Raising a lower bound with many small moment matrices: 6 electrons in 6 orbitals of cycloheptatriene with its C6–H13 bond stretched to 1.40 Å

Cycloheptatriene (C₇H₈, SMILES C1=CC=CC=CC1, with its heavy atoms numbered from the left), with its C6–H13 bond stretched from 1.08 to 1.40 Å. Bond lengths in Å: C5–C6 1.34; C6–C7 1.50. We keep 6 electrons in 6 localized RHF/6-31G orbitals, and freeze the other 44. Filled in the mean field: 1 = σ(C6–C7), 2 = σ(C6–H13), 3 = π(C5–C6). Empty: 4 = σ*(C6–H13), 5 = π*(C5–C6), 6 = σ*(C6–C7).

Let a_p and b_p remove an up and a down electron from orbital p, and E_pq = a_p†a_q + b_p†b_q. Then H = Σ h_pq E_pq + ½ Σ (pq|rs) (E_pq E_rs − δ_qr E_ps) is defined by these rounded integrals, with h_pq = h_qp and (pq|rs) = (qp|rs) = (rs|pq). Any others are set to zero. That can drop small repulsion integrals. With that and the rounding, this H is only a model of the active space. Energies are in millihartree.
h11 = −2873, h22 = −2521, h33 = −2167, h44 = −2029, h55 = −1956, h66 = −1883, h12 = −120, h13 = 13, h14 = −11, h15 = 2, h16 = −296, h23 = −11, h24 = −358, h26 = −25, h34 = −4, h35 = 359, h36 = 7, h45 = −3, h46 = −10, h56 = 24
(11|11) = 694, (11|22) = 372, (11|33) = 358, (11|44) = 393, (11|55) = 395, (11|66) = 635, (22|22) = 589, (22|33) = 333, (22|44) = 574, (22|55) = 361, (22|66) = 372, (33|33) = 437, (33|44) = 343, (33|55) = 450, (33|66) = 355, (44|44) = 601, (44|55) = 377, (44|66) = 396, (55|55) = 487, (55|66) = 393, (66|66) = 632
(12|12) = 16, (13|13) = 18, (14|14) = 20, (15|15) = 23, (16|16) = 152, (23|23) = 15, (24|24) = 162, (25|25) = 21, (26|26) = 17, (34|34) = 11, (35|35) = 131, (36|36) = 12, (45|45) = 18, (46|46) = 22, (56|56) = 20
(11|12) = 9, (11|14) = −15, (11|16) = 14, (11|24) = 108, (11|26) = 32, (11|35) = −108, (22|12) = 23, (22|14) = 30, (22|16) = 82, (22|35) = −93, (33|16) = 71, (33|24) = 81, (33|46) = −20, (44|12) = 17, (44|14) = 24, (44|16) = 95, (44|35) = −98, (55|12) = 10, (55|16) = 87, (55|24) = 99, (55|46) = −18, (66|14) = −15, (66|24) = 111, (66|26) = 25, (66|35) = −103
(12|14) = 15, (12|16) = 16, (12|24) = 14, (12|26) = 11, (12|35) = −13, (12|46) = 12, (13|15) = −19, (13|25) = −10, (13|36) = 13, (13|56) = −17, (14|16) = 8, (14|26) = 10, (14|35) = −8, (14|46) = 17, (15|23) = −9, (15|25) = 13, (15|36) = −15, (15|45) = 10, (15|56) = 20, (16|24) = 44, (16|26) = −8, (16|35) = −39, (16|46) = −13, (23|25) = −17, (23|34) = 11, (23|45) = −14, (24|35) = −40, (24|46) = −11, (25|34) = −13, (25|45) = 18, (25|56) = 10, (26|35) = −8, (26|46) = 16, (34|45) = −13, (36|56) = −15

E₀ is the lowest energy of this finite-basis H for 6 electrons with total spin 0. ⟨H⟩ is linear in the moments γ_pq = ⟨E_pq⟩ and Γ(pq|rs) = ⟨E_pq E_rs⟩ − δ_qr γ_ps, the spin-free one- and two-electron reduced density matrices (RDMs). As H is real, we can take the state to be real, with γ_pq = γ_qp and Γ(pq|rs) = Γ(rs|pq) = Γ(qp|sr). Minimizing ⟨H⟩ over all values of the moments that meet a chosen set of necessary conditions is a semidefinite program, and gives a lower bound (the variational 2-RDM method, or bootstrap).

Our operators are the excitations E_pq, the triplet excitations M_pq = √6 b_p†a_q, the singlet pairs S_pq = b_q a_p + b_p a_q, the triplet pairs T_pq = √6 a_q a_p, the hole pairs S† and T†, and c_p = √2 a_p and c†. The square roots only clear fractions. Averaging a state over all directions of its spin leaves γ and Γ unchanged, so we always do so, for trial states too. Then γ and Γ determine the averages of our operators' products. Normal ordering gives
⟨S_pq†S_rs⟩ = Γ(pr|qs) + Γ(ps|qr)
⟨T_pq†T_rs⟩ = Γ(pr|qs) − Γ(ps|qr)
For holes, add 2δ_pq w_rs + 2δ_rs w_pq − δ_ps w_rq − δ_rq w_ps to each Γ(pq|rs), where w = δ − γ.

The N-representability conditions that we impose are:
- Sum rules, two for the number of electrons and one for the total spin: Σ γ_pp = 6, Σ_r Γ(pq|rr) = 5γ_pq and Σ_r Γ(pr|rq) = −γ_pq.
- Box bounds: 0 ≤ γ_pp ≤ 2, 0 ≤ Γ(pp|qq) ≤ 4, and any other γ is within ±1 and Γ within ±2.
- ⟨A†A⟩ ≥ 0 for each single operator A above.
- The square O†O has ⟨O†O⟩ ≥ 0 for every real combination O of the operators in a chosen basis, so that their moment matrix ⟨A†B⟩ is positive semidefinite. It has a block for each type of operator, and the constant 1 counts as type E. Complete blocks give the P (S, T), Q (S†, T†) and G (E, M) conditions.

This H is small enough to diagonalize, so we do that first. To make a trial state, we take the main kets of the exact lowest state, and optimize and round their amplitudes. This trial state, which we don't normalize, gives an upper bound. In its kets, pq creates the singlet pair a_p†b_q† + a_q†b_p†, and pp creates a_p†b_p†.
ψ = 200|11 22 33⟩ − 35|11 22 55⟩ − 28|11 33 44⟩ − 16|22 33 66⟩ − 6|14 22 33⟩ − 5|11 23 45⟩ − 5|11 26 33⟩ + 5|11 44 55⟩ − 4|13 22 56⟩ + 3|22 55 66⟩ + 2|11 22 35⟩ − 2|11 22 36⟩ + 2|11 24 33⟩ − 2|11 33 55⟩ + 2|12 33 46⟩ + 2|12 33 55⟩ − 2|16 24 33⟩ − 2|22 33 55⟩ + 2|33 44 66⟩ + |11 24 35⟩ + |11 26 35⟩ − |12 33 66⟩ + |13 44 56⟩ + |14 22 35⟩ + |16 22 35⟩ + |16 24 55⟩
Its energy is U ≈ −9317.610, and its correlation energy, counted from its first ket, is 70. The orbitals hold 1.98, 1.96, 1.94, 0.04, 0.07 and 0.02 electrons, each rounded separately. By the gap we mean U minus the lower bound, and by a gain or loss a rise or fall of the lower bound. We also solve with complete blocks beforehand, and use that bound and E₀ to judge our progress and decide when to stop.

We start with these operators in the basis:
Complete blocks: E, M
The bound is then −9336.15.

Small matrices are cheaper than large ones, so instead of enlarging that basis we now choose small sets of operators of one type, and require each set's own moment matrix to be positive semidefinite. Sets may overlap. A step can start a new set, extend one, or merge two, and its cost is the number of new entries below the diagonal. At each step we look for moves that would rule out the current minimizer, and shortlist them by cheap estimates that use ψ. We try each candidate by solving again, and keep the one that gains most for its cost. Those that we show or work through are picked afterwards: the best of each sort of move, and a random sample of the others. Choices are made before rounding, and ties or very near ties are broken arbitrarily. Gains, losses and computed bounds follow from the rounded gaps, so a very small gain or loss shows as zero. Moments, matrix entries, weights and other diagnostics are each rounded from unrounded values, so they can disagree in the last digits, or show as zero when small. Numbers are computed in floating point unless they are called proved. Proved bounds are rounded outwards, and the windows between them come from the printed numbers, as do percentages. By the minimizer we mean the optimal moments, taken near their analytic centre if they aren't unique.

Steps 1 and 2, showing only what we keep:
step | gap | choice | cost | gain
1 | 18.54 | start {S22†, S44†, S55†} | 3 | 2.02
2 | 16.52 | add S66† to {S22†, S44†, S55†} | 3 | 1.55

The dual solution is a certificate: it writes ⟨H⟩ as the bound plus nonnegative terms, such as weighted squares. A term's slack is its value in ψ, so the slacks add up to the gap and show where the bound, or ψ, falls short. In a tight certificate, an operator's square can therefore have a large weight only if the operator nearly annihilates ψ. A certificate's split into squares isn't unique, so squares that we quote in different places can come from different splits.

Step 3. The gap is 14.97. We try 18 candidates, and show 6.
Terms with most slack, taking at most one from each block: the square of E13 − 0.96 E15 − 0.88 E54 + 1.11 + … with weight 22 has 1.7; the square of M15 − 0.85 M36 − 0.52 M13 − 0.35 M34 + … with weight 17 has 1.5.
The minimizer has Γ(23|45) = 0.011 (0.001 in ψ; coefficient −28 in ⟨H⟩, counting every term with this moment). For A = T24, B = T35 and C = T16,
⟨A†A⟩ = Γ(22|44) − Γ(24|42) = 0.005
⟨A†B⟩ = Γ(23|45) − Γ(25|43) = 0.014, ⟨B†B⟩ = Γ(33|55) − Γ(35|53) = 0.003
⟨A†C⟩ = Γ(12|64) − Γ(14|62) = −0.007, ⟨B†C⟩ = Γ(13|65) − Γ(15|63) = 0.002, ⟨C†C⟩ = Γ(11|66) − Γ(16|61) = 0.00
So O = A − 0.9B + 0.5C has ⟨O†O⟩ = −0.027, against 0.010 in ψ.
candidate | a violated O | ⟨O†O⟩ | in ψ | cost | gain
add S11† to {S22†, S44†, S55†, S66†} | S11† + 0.7 S22† + 0.2 S44† + 0.1 S66† | −0.093 | 0.044 | 4 | 1.62
start {S24, S35} | S24 − S35 | −0.010 | 0.010 | 1 | 0.06
start {S11†, S44†, S66†} | S11† + 0.1 S44† + 0.1 S66† | −0.024 | 0.041 | 3 | 0.77
start {S16†, S24†, S35†} | S24† − S35† + 0.7 S16† | −0.024 | 0.013 | 3 | 0.23
start {T16, T24, T35} | T24 − 0.9 T35 + 0.5 T16 | −0.027 | 0.010 | 3 | 0.12
start {T24, T35} | T24 − T35 | −0.021 | 0.015 | 1 | 0.06
We add S11† to {S22†, S44†, S55†, S66†}.

Step 4. The gap is 13.35. We try 18 candidates, and show 4.
The minimizer has Γ(15|25) = −0.15 (−0.02 in ψ; coefficient 26 in ⟨H⟩). For A = S12†, B = S33† and C = S55†,
⟨A†A⟩ = 2 − γ11 − γ22 + Γ(11|22) + Γ(12|21) = 0.00
⟨A†B⟩ = 2Γ(13|23) = 0.010, ⟨B†B⟩ = 4 − 4γ33 + 2Γ(33|33) = 0.14
⟨A†C⟩ = 2Γ(15|25) = −0.29, ⟨B†C⟩ = 2Γ(35|35) = −0.72, ⟨C†C⟩ = 4 − 4γ55 + 2Γ(55|55) = 3.85
So O = A + 0.8B + 0.2C has ⟨O†O⟩ = −0.087, against 0.012 in ψ.
candidate | a violated O | ⟨O†O⟩ | in ψ | cost | gain
add S33† to {S11†, S22†, S44†, S55†, S66†} | S33† + 0.8 S22† + 0.2 S44† + 0.2 S55† | −0.11 | 0.032 | 5 | 1.69
start {S24, S35} | S24 − S35 | −0.0085 | 0.010 | 1 | 0.07
start {S12†, S33†, S55†} | S12† + 0.8 S33† + 0.2 S55† | −0.087 | 0.012 | 3 | 0.98
start {S12†, S55†} | S12† + 0.1 S55† | −0.016 | 0.034 | 1 | 0.71
We start {S12†, S55†}.

Step 5. The gap is 12.64. We try 19 candidates, and show 8.
The off-diagonal moments that lower the minimizer's energy most, relative to ψ, are Γ(16|16) = −0.189 (−0.157 in ψ; coefficient 152 in ⟨H⟩), Γ(24|24) = −0.298 (−0.273 in ψ; coefficient 162 in ⟨H⟩) and Γ(35|35) = −0.365 (−0.337 in ψ; coefficient 131 in ⟨H⟩).
The minimizer has Γ(34|34) = −0.15 (0.00 in ψ; coefficient 11 in ⟨H⟩) and Γ(35|35) = −0.365 (−0.337 in ψ; coefficient 131 in ⟨H⟩). For A = S33†, B = S55† and C = S44†,
⟨A†A⟩ = 4 − 4γ33 + 2Γ(33|33) = 0.142
⟨A†B⟩ = 2Γ(35|35) = −0.729, ⟨B†B⟩ = 4 − 4γ55 + 2Γ(55|55) = 3.84
⟨A†C⟩ = 2Γ(34|34) = −0.30, ⟨B†C⟩ = 2Γ(45|45) = 0.03, ⟨C†C⟩ = 4 − 4γ44 + 2Γ(44|44) = 3.89
So O = A + 0.2B + 0.1C has ⟨O†O⟩ = −0.016, against 0.042 in ψ.
candidate | a violated O | ⟨O†O⟩ | in ψ | cost | gain
merge {S11†, S22†, S44†, S55†, S66†} and {S12†, S55†} | S12† + 0.8 S11† + 0.08 S55† + 0.07 S66† | −0.0090 | 0.018 | 4 | 0.44
add S12† to {S11†, S22†, S44†, S55†, S66†} | S12† + 0.8 S11† + 0.08 S55† + 0.07 S66† | −0.0090 | 0.018 | 5 | 0.44
add S33† to {S11†, S22†, S44†, S55†, S66†} | S33† + 0.8 S22† + 0.2 S44† + 0.2 S55† | −0.10 | 0.032 | 5 | 1.15
start {S11†, S24†, S35†} | S35† − 0.8 S24† − 0.6 S11† | −0.039 | 0.016 | 3 | 0.26
start {T16, T24} | T16 + 0.8 T24 | −0.014 | 0.0063 | 1 | 0.18
start {T16, T24, T35} | T24 + 0.8 T16 − 0.8 T35 | −0.034 | 0.0085 | 3 | 0.27
start {T16†, T24†} | T24† + 0.8 T16† | −0.010 | 0.0080 | 1 | 0.09
start {T16†, T24†, T35†} | T24† − 0.9 T35† + 0.6 T16† | −0.034 | 0.0086 | 3 | 0.19
We add S33† to {S11†, S22†, S44†, S55†, S66†}.

Step 6. The gap is 11.49. We try 18 candidates, and show 6.
Slack in each block or other part of the certificate, leaving out any that rounds to zero: single operators 0.2, E 6.7, M 2.8, S† 1.8.
candidate | a violated O | ⟨O†O⟩ | in ψ | cost | gain
merge {S12†, S55†} and {S11†, S22†, S33†, S44†, S55†, S66†} | (no short one found with round coefficients and a sizeable violation) | – | – | 5 | 0.65
add S33† to {S12†, S55†} | S12† + 0.9 S33† + 0.2 S55† | −0.052 | 0.0068 | 2 | 0.48
start {S11†, S24†, S35†} | S24† − S35† + 0.4 S11† | −0.025 | 0.013 | 3 | 0.20
start {S16†, S35†} | S35† − 0.8 S16† | −0.0056 | 0.0074 | 1 | 0.08
start {T16, T24} | T16 + 0.8 T24 | −0.015 | 0.0063 | 1 | 0.24
start {T24, T35} | T24 − T35 | −0.016 | 0.015 | 1 | 0.08
We add S33† to {S12†, S55†}.

Step 7. The gap is 11.01. We try 18 candidates, and show 8.
Terms with most slack: the square of E13 + 0.79 E23 − 0.46 E45 + 0.73 + … with weight 46 has 1.5; the square of S22† + 0.96 S11† + 0.51 S33† + 0.2 S44† + … with weight 36 has 1.2.
The minimizer has Γ(15|25) = −0.07 (−0.02 in ψ; coefficient 26 in ⟨H⟩). For A = S12†, B = S46† and C = S55†,
⟨A†A⟩ = 2 − γ11 − γ22 + Γ(11|22) + Γ(12|21) = 0.0069
⟨A†B⟩ = Γ(14|26) + Γ(16|24) = −0.080, ⟨B†B⟩ = 2 − γ44 − γ66 + Γ(44|66) + Γ(46|64) = 1.93
⟨A†C⟩ = 2Γ(15|25) = −0.137, ⟨B†C⟩ = 2Γ(45|65) = 0.01, ⟨C†C⟩ = 4 − 4γ55 + 2Γ(55|55) = 3.85
So O = A + 0.04B + 0.04C has ⟨O†O⟩ = −0.0012, against 0.0041 in ψ.
candidate | a violated O | ⟨O†O⟩ | in ψ | cost | gain
merge {S11†, S22†, S33†, S44†, S55†, S66†} and {S12†, S33†, S55†} | S22† + 0.8 S12† + 0.15 S44† + 0.06 S55† + 0.02 S66† | −0.0040 | 0.011 | 4 | 0.17
add S46† to {S12†, S33†, S55†} | S12† + 0.6 S33† + 0.15 S55† + 0.06 S46† | −0.0068 | 0.0071 | 3 | 0.13
start {S16, S35} | S16 − 0.9 S35 | −0.0029 | 0.0082 | 1 | 0.01
start {S11†, S24†, S35†} | S24† − S35† + 0.3 S11† | −0.020 | 0.012 | 3 | 0.16
start {S13†, S23†, S45†} | S23† − 0.6 S13† − 0.1 S45† | −0.010 | 0.0065 | 3 | 0.16
start {T16, T24} | T16 + 0.8 T24 | −0.015 | 0.0063 | 1 | 0.27
start {T16, T24, T35} | T24 + 0.9 T16 − 0.9 T35 | −0.047 | 0.010 | 3 | 0.51
start {T16†, T24†} | T24† + 0.8 T16† | −0.012 | 0.0080 | 1 | 0.18
We start {T16, T24}.

Step 8. The gap is 10.74. We try 18 candidates, and show 6.
The minimizer has Γ(46|46) = −0.016 (0.000 in ψ; coefficient 22 in ⟨H⟩), Γ(26|26) = −0.049 (0.00 in ψ; coefficient 17 in ⟨H⟩), Γ(24|24) = −0.298 (−0.273 in ψ; coefficient 162 in ⟨H⟩), Γ(22|22) = 1.95, Γ(44|44) = 0.048 and Γ(66|66) = 0.017. For O = S44 + 0.8 S66 + 0.2 S22,
⟨O†O⟩ = 2Γ(44|44) + 1.28Γ(66|66) + 0.08Γ(22|22) + 3.2Γ(46|46) + 0.8Γ(24|24) + 0.64Γ(26|26) = 0.096 + 0.022 + 0.156 − 0.051 − 0.238 − 0.031 = −0.046, against 0.031 in ψ.
candidate | a violated O | ⟨O†O⟩ | in ψ | cost | gain
merge {S11†, S22†, S33†, S44†, S55†, S66†} and {S12†, S33†, S55†} | S12† + S22† + 0.15 S44† + 0.06 S55† | −0.0050 | 0.0092 | 4 | 0.25
add S24† to {S11†, S22†, S33†, S44†, S55†, S66†} | S11† + S24† + 0.1 S66† | −0.014 | 0.0083 | 6 | 0.07
add T35 to {T16, T24} | T35 − 0.9 T24 | −0.018 | 0.013 | 2 | 0.24
start {S22, S44, S66} | S44 + 0.8 S66 + 0.2 S22 | −0.046 | 0.031 | 3 | 0.21
start {T24, T35} | T35 − 0.9 T24 | −0.018 | 0.013 | 1 | 0.10
start {T24†, T35†} | T35† − 0.9 T24† | −0.022 | 0.011 | 1 | 0.16
We start {T24†, T35†}.

Step 9. The gap is 10.58. We try 21 candidates, and show 6.
candidate | a violated O | ⟨O†O⟩ | in ψ | cost | gain
merge {S11†, S22†, S33†, S44†, S55†, S66†} and {S12†, S33†, S55†} | S12† + 0.9 S22† + 0.13 S44† + 0.06 S55† | −0.0047 | 0.0091 | 4 | 0.24
add S46† to {S12†, S33†, S55†} | S12† + 0.6 S33† + 0.15 S55† + 0.06 S46† | −0.0062 | 0.0071 | 3 | 0.13
add T35 to {T16, T24} | T16 − 0.9 T35 + 0.6 T24 | −0.0095 | 0.0085 | 2 | 0.09
start {S22, S44, S66} | S44 + 0.8 S66 + 0.2 S22 | −0.046 | 0.031 | 3 | 0.23
start {S33, S55, S66} | S55 + 0.7 S66 + 0.2 S33 | −0.017 | 0.020 | 3 | 0.03
start {S11†, S24†, S66†} | S11† + S24† + 0.1 S66† | −0.014 | 0.0083 | 3 | 0.03
We start {S22, S44, S66}.

Step 10. The gap is 10.35. We try 19 candidates, and show 7.
candidate | a violated O | ⟨O†O⟩ | in ψ | cost | gain
merge {S11†, S22†, S33†, S44†, S55†, S66†} and {S12†, S33†, S55†} | S12† + S22† + 0.9 S11† + 0.17 S44† + 0.1 S55† + 0.1 S66† | −0.012 | 0.031 | 4 | 0.21
add S11 to {S22, S44, S66} | S66 + 0.9 S44 + 0.15 S22 + 0.1 S11 | −0.038 | 0.0045 | 3 | 0.28
add S46† to {S12†, S33†, S55†} | S12† + 0.7 S33† + 0.18 S55† + 0.06 S46† | −0.0060 | 0.011 | 3 | 0.08
add T12 to {T16, T24} | T16 + 0.03 T12 | −0.0010 | 0.0044 | 2 | 0.05
start {S13†, S23†, S45†} | S23† − 0.6 S13† − 0.1 S45† | −0.0074 | 0.0065 | 3 | 0.10
start {T14, T26, T35} | T35 − 0.4 T26 − 0.2 T14 | −0.0051 | 0.014 | 3 | 0.04
start {T24†, T46†} | T24† + 0.03 T46† | −0.0021 | 0.0061 | 1 | 0.04
We add S11 to {S22, S44, S66}.

Step 11. The gap is 10.07. We try 22 candidates, and show 7.
The minimizer has Γ(12|64) = −0.007 (−0.001 in ψ; coefficient 24 in ⟨H⟩) and Γ(14|62) = −0.001 (0.003 in ψ; coefficient 20 in ⟨H⟩). For A = S16 and B = S24,
⟨A†A⟩ = Γ(11|66) + Γ(16|61) = 0.0041
⟨A†B⟩ = Γ(12|64) + Γ(14|62) = −0.0077, ⟨B†B⟩ = Γ(22|44) + Γ(24|42) = 0.0054
So O = A + 0.9B has ⟨O†O⟩ = −0.0054, against 0.013 in ψ.
candidate | a violated O | ⟨O†O⟩ | in ψ | cost | gain
merge {S11†, S22†, S33†, S44†, S55†, S66†} and {S12†, S33†, S55†} | S22† + 0.7 S12† + 0.15 S44† + 0.06 S55† | −0.0044 | 0.0091 | 4 | 0.22
add S33 to {S11, S22, S44, S66} | S66 + 0.6 S44 + 0.1 S11 + 0.1 S22 + 0.05 S33 | −0.0090 | 0.013 | 4 | 0.14
add S35 to {S11, S22, S44, S66} | S35 − 0.9 S44 − 0.14 S22 | −0.016 | 0.0064 | 4 | 0.06
add T35 to {T16, T24} | T35 − 0.8 T16 − 0.6 T24 | −0.013 | 0.0085 | 2 | 0.15
start {S16, S24} | S16 + 0.9 S24 | −0.0054 | 0.013 | 1 | 0.01
start {S16, S24, S35} | S16 + 0.9 S24 − 0.8 S35 | −0.016 | 0.014 | 3 | 0.11
start {S12†, S16†, S24†} | S24† + 0.9 S16† + 0.5 S12† | −0.011 | 0.011 | 3 | 0.04
We add T35 to {T16, T24}.

Step 12. The gap is 9.92. We try 22 candidates, and show 6.
The minimizer has Γ(45|45) = −0.014 (0.003 in ψ; coefficient 18 in ⟨H⟩), Γ(24|24) = −0.297 (−0.273 in ψ; coefficient 162 in ⟨H⟩), Γ(25|25) = −0.057 (−0.02 in ψ; coefficient 21 in ⟨H⟩), Γ(22|22) = 1.95, Γ(44|44) = 0.0479 and Γ(55|55) = 0.072. For O = S44 + 0.3 S55 + 0.16 S22,
⟨O†O⟩ = 2Γ(44|44) + 0.18Γ(55|55) + 0.0512Γ(22|22) + 1.2Γ(45|45) + 0.64Γ(24|24) + 0.192Γ(25|25) = 0.0958 + 0.0130 + 0.0998 − 0.0168 − 0.1901 − 0.0109 = −0.0092, against 0.012 in ψ.
candidate | a violated O | ⟨O†O⟩ | in ψ | cost | gain
merge {S11†, S22†, S33†, S44†, S55†, S66†} and {S12†, S33†, S55†} | S22† + 0.7 S12† + 0.15 S44† + 0.06 S55† | −0.0053 | 0.0091 | 4 | 0.22
add S33 to {S11, S22, S44, S66} | S66 + 0.6 S44 + 0.1 S11 + 0.1 S22 + 0.04 S33 | −0.0074 | 0.0093 | 4 | 0.11
add S55 to {S11, S22, S44, S66} | S44 + 0.3 S55 + 0.16 S22 | −0.0092 | 0.012 | 4 | 0.21
start {S22, S44, S55} | S44 + 0.3 S55 + 0.16 S22 | −0.0092 | 0.012 | 3 | 0.04
start {S33, S55, S66} | S55 + 0.7 S66 + 0.2 S33 | −0.035 | 0.020 | 3 | 0.11
start {S16†, S24†} | S24† + 0.9 S16† | −0.0067 | 0.014 | 1 | 0.01
We merge {S11†, S22†, S33†, S44†, S55†, S66†} and {S12†, S33†, S55†}.

Step 13. The gap is 9.70. We try 19 candidates, and show 7.
candidate | a violated O | ⟨O†O⟩ | in ψ | cost | gain
add S35 to {S11, S22, S44, S66} | S35 − S66 − 0.1 S11 | −0.019 | 0.0074 | 4 | 0.08
add S55 to {S11, S22, S44, S66} | S44 + 0.8 S66 + 0.4 S55 + 0.2 S22 + 0.1 S11 | −0.023 | 0.036 | 4 | 0.18
start {S16, S24} | S16 + S24 | −0.012 | 0.014 | 1 | 0.05
start {S24, S35, S66} | S24 − 0.9 S35 + 0.6 S66 | −0.020 | 0.018 | 3 | 0.07
start {S33, S55, S66} | S55 + 0.7 S66 + 0.2 S33 | −0.031 | 0.020 | 3 | 0.12
start {S12†, S16†, S24†} | S24† + 0.9 S16† + 0.4 S12† | −0.016 | 0.012 | 3 | 0.11
start {S16†, S24†} | S24† + 0.9 S16† | −0.012 | 0.014 | 1 | 0.06
We start {S16†, S24†}.

Step 14. The gap is 9.64. We try 19 candidates, and show 8.
The minimizer has Γ(36|36) = −0.062 (0.00 in ψ; coefficient 12 in ⟨H⟩), Γ(56|56) = −0.008 (0.001 in ψ; coefficient 20 in ⟨H⟩), Γ(35|35) = −0.362 (−0.337 in ψ; coefficient 131 in ⟨H⟩), Γ(33|33) = 1.92, Γ(55|55) = 0.071 and Γ(66|66) = 0.018. For O = S55 + 0.7 S66 + 0.2 S33,
⟨O†O⟩ = 2Γ(55|55) + 0.98Γ(66|66) + 0.08Γ(33|33) + 2.8Γ(56|56) + 0.8Γ(35|35) + 0.56Γ(36|36) = 0.142 + 0.018 + 0.154 − 0.022 − 0.290 − 0.035 = −0.033, against 0.020 in ψ.
candidate | a violated O | ⟨O†O⟩ | in ψ | cost | gain
add S24 to {S11, S22, S44, S66} | S66 + 0.9 S24 + 0.1 S11 | −0.032 | 0.0061 | 4 | 0.12
add S55 to {S11, S22, S44, S66} | S44 + 0.3 S55 + 0.16 S22 | −0.0076 | 0.012 | 4 | 0.21
add S35† to {S16†, S24†} | S24† − 0.9 S35† + 0.8 S16† | −0.0091 | 0.014 | 2 | 0.08
add S46† to {S16†, S24†} | S24† + 0.9 S16† − 0.05 S46† | −0.0053 | 0.0084 | 2 | 0.09
start {S24, S35, S66} | S24 − 0.8 S35 + 0.6 S66 | −0.021 | 0.017 | 3 | 0.08
start {S33, S55, S66} | S55 + 0.7 S66 + 0.2 S33 | −0.033 | 0.020 | 3 | 0.12
start {S11†, S35†, S66†} | S11† − S35† + 0.1 S66† | −0.016 | 0.0064 | 3 | 0.03
start {T26, T35} | T35 − 0.2 T26 | −0.0021 | 0.010 | 1 | 0.02
We add S55 to {S11, S22, S44, S66}.

Steps 15 to 20, showing only what we keep:
step | gap | choice | cost | gain
15 | 9.43 | add S35† to {S16†, S24†} | 2 | 0.24
16 | 9.19 | add S33 to {S11, S22, S44, S55, S66} | 5 | 0.79
17 | 8.40 | add S46† to {S16†, S24†, S35†} | 3 | 0.21
18 | 8.19 | start {S11, S24, S66} | 3 | 0.10
19 | 8.09 | add S35 to {S11, S24, S66} | 3 | 0.10
20 | 7.99 | start {T14, T26, T35} | 3 | 0.09

We stop here, because the gap meets our target of 7.94. We did try 19 more candidates, which would have gained up to 0.29, but we leave them out. We end with 7 sets and 55 entries, for which the bound is −9325.51 and the gap is 7.90:
set | loss if removed
S11, S22, S33, S44, S55, S66 | 2.23
S11, S24, S35, S66 | 0.21
S11†, S12†, S22†, S33†, S44†, S55†, S66† | 3.13
S16†, S24†, S35†, S46† | 0.64
T16, T24, T35 | 0.42
T14, T26, T35 | 0.09
T24†, T35† | 0.00
Merging all the sets of each type would take 94 entries and leave a gap of 7.47.

Completing every block, which gives all of P, Q and G, would leave a gap of 6.81. Adding the T1 and T2 conditions as well, ⟨O†O + OO†⟩ ≥ 0 for every cubic O, would leave 1.086.

The sum-of-squares certificate for the conditions that we chose, rounded to rational numbers and verified in exact arithmetic, proves E₀ ≥ −9325.52. These are some of its main squares:
weight | operator | slack
401 | E16 + 0.14 E24 − 0.12 E35 + 0.11 + … | 0.3
371 | E22 + 0.97 E44 + 0.57 E33 − 3.13 + … | 0.6
242 | E24 + 0.24 E55 + 0.21 E33 − 0.41 + … | 0.3
161 | E35 + 0.77 E55 + 0.74 E33 − 1.58 + … | 0.6
55 | M24 − 0.15 M42 − 0.13 M14 − 0.1 M35 + … | 0.2
36 | M35 − 0.18 M53 − 0.18 M26 + 0.16 M55 + … | 0.2
Since E16 takes an electron from the nearly empty σ*(C6–C7), it nearly annihilates ψ, and its square averages to only 0.016 there.
The sum E22 + E44 counts the electrons in σ(C6–H13) and σ*(C6–H13) together, and that number fluctuates much less than its parts: its variance is 0.0037 in ψ, against 0.081 for E22 alone.
The sum E33 + E55 counts the electrons in π(C5–C6) and π*(C5–C6) together, and that number fluctuates much less than its parts: its variance is 0.0017 in ψ, against 0.12 for E55 alone.

With the trial state, we have proved −9325.52 ≤ E₀ ≤ −9317.61, a window of 7.91, or 11% of ψ's correlation energy. Our earlier diagonalization gave E₀ ≈ −9318.60, so the lower bound is off by 6.92 and the upper by 0.99.